The vorticity at which a superconducting disc nucleates in a uniform field

The linearized Ginzburg–Landau operator H = (−i∇ − A)² + 4r² acts on the continuum disc r < 1, with ∂ψ/∂r = 0 at r = 1. The field is B = 4, plus a line of 0.25 flux quanta at the centre, where ψ vanishes, so A_φ = 0.25/r + 2r. Which angular factor e^(imφ) has the lowest level E, and what is E?

Bounds are rounded outwards (lower ones down, upper ones up). Gaps come from the printed numbers.

The enclosed flux is Φ = 0.25 + 2r² quanta, and sector m has the potential (m − Φ)²/r² + 4r². Since 0.25 ≤ Φ ≤ 2.25, any m < 0 or m > 3 has a higher potential everywhere than the nearer of those two, and can't be lowest. Put x = r² and write the radial function as r^|m − 0.25| f(x). For f > 0 obeying the boundary conditions, a sector's lowest level lies within the range of Hf/f (Barta). When its numerator and denominator are expanded in x^j(1 − x)^(n − j), with n the larger degree, Hf/f is a weighted mean of the ratios of their coefficients. Numerical solutions suggest separating the sectors at 4.9.

m = 1: Hf = −4x f″ − 7f′ − (3 − 8x)f, with f′(1) = −(3/8)f(1).
  f = 14 − 9x + 3x², f′ = −9 + 6x,
  Hf/f = (21 + 73x − 81x² + 24x³)/(14 − 9x + 3x²).
The ratios are 21/14 ≈ 1.50, 136/33 ≈ 4.12, 128/27 ≈ 4.74, 37/8 ≈ 4.63, all below 4.9.

m = 0: Hf = −4x f″ − 5f′ + (1 + 8x)f, with f′(1) = −(1/8)f(1).
  f = 14 − 12x + 7x² − x³, f′ = −12 + 14x − 3x²,
  Hf/f = (74 − 26x − 50x² + 55x³ − 8x⁴)/(14 − 12x + 7x² − x³).
The ratios are 74/14 ≈ 5.29, 270/44 ≈ 6.14, 316/55 ≈ 5.75, 173/33 ≈ 5.24, 45/8 ≈ 5.63, all above 4.9.

m = 2: Hf = −4x f″ − 11f′ − (7 − 8x)f, with f′(1) = −(7/8)f(1).
  f = 23 − 26x + 14x² − 3x³, f′ = −26 + 28x − 9x²,
  Hf/f = (125 − 54x − 135x² + 133x³ − 24x⁴)/(23 − 26x + 14x² − 3x³).
The ratios are 125/23 ≈ 5.43, 446/66 ≈ 6.76, 453/74 ≈ 6.12, 201/39 ≈ 5.15, 45/8 ≈ 5.63, all above 4.9.

m = 3: Hf = −4x f″ − 15f′ − (11 − 8x)f, with f′(1) = −(11/8)f(1).
  f = 28 − 31x + 13x² − 2x³, f′ = −31 + 26x − 6x²,
  Hf/f = (157 + 71x − 253x² + 126x³ − 16x⁴)/(28 − 31x + 13x² − 2x³).
The ratios are 157/28 ≈ 5.61, 699/81 ≈ 8.63, 902/88 ≈ 10.25, 461/43 ≈ 10.72, 85/8 ≈ 10.63, all above 4.9.

So the ground state has m = 1. Polynomials fitted to flatten Hf/f about the numerical energies, checked exactly, for it and for m = 0, which lies about 1.77 higher:
degree | E ≥ | E ≤ | m = 0 level ≥ | ≤ | E's gap/splitting | seconds
3 | 3.66 | 3.99 | 5.44 | 5.75 | 0.19 | 0.01
4 | 3.826 | 3.857 | 5.597 | 5.622 | 0.018 | 0.02
6 | 3.84209 | 3.84226 | 5.61045 | 5.61059 | 9.6e-5 | 0.02
8 | 3.84217789 | 3.84217833 | 5.61052306 | 5.61052344 | 2.5e-7 | 0.03

The candidate sectors' lowest levels are about 5.611 (m = 0), 3.842 (m = 1), 5.805 (m = 2) and 9.927 (m = 3). The commutator bound H ≥ B + 4r² would claim 4, which is false here: it omits a boundary term.

The lowest sector as B is scaled, with the flux line fixed:
factor | m | lower | upper
0.3 | 0 | 3.1524 | 3.1525
0.55 | 1 | 3.6486 | 3.6487
0.85 | 1 | 3.6838 | 3.6839
1 | 1 | 3.8421 | 3.8422
1.1 | 1 | 3.9973 | 3.9974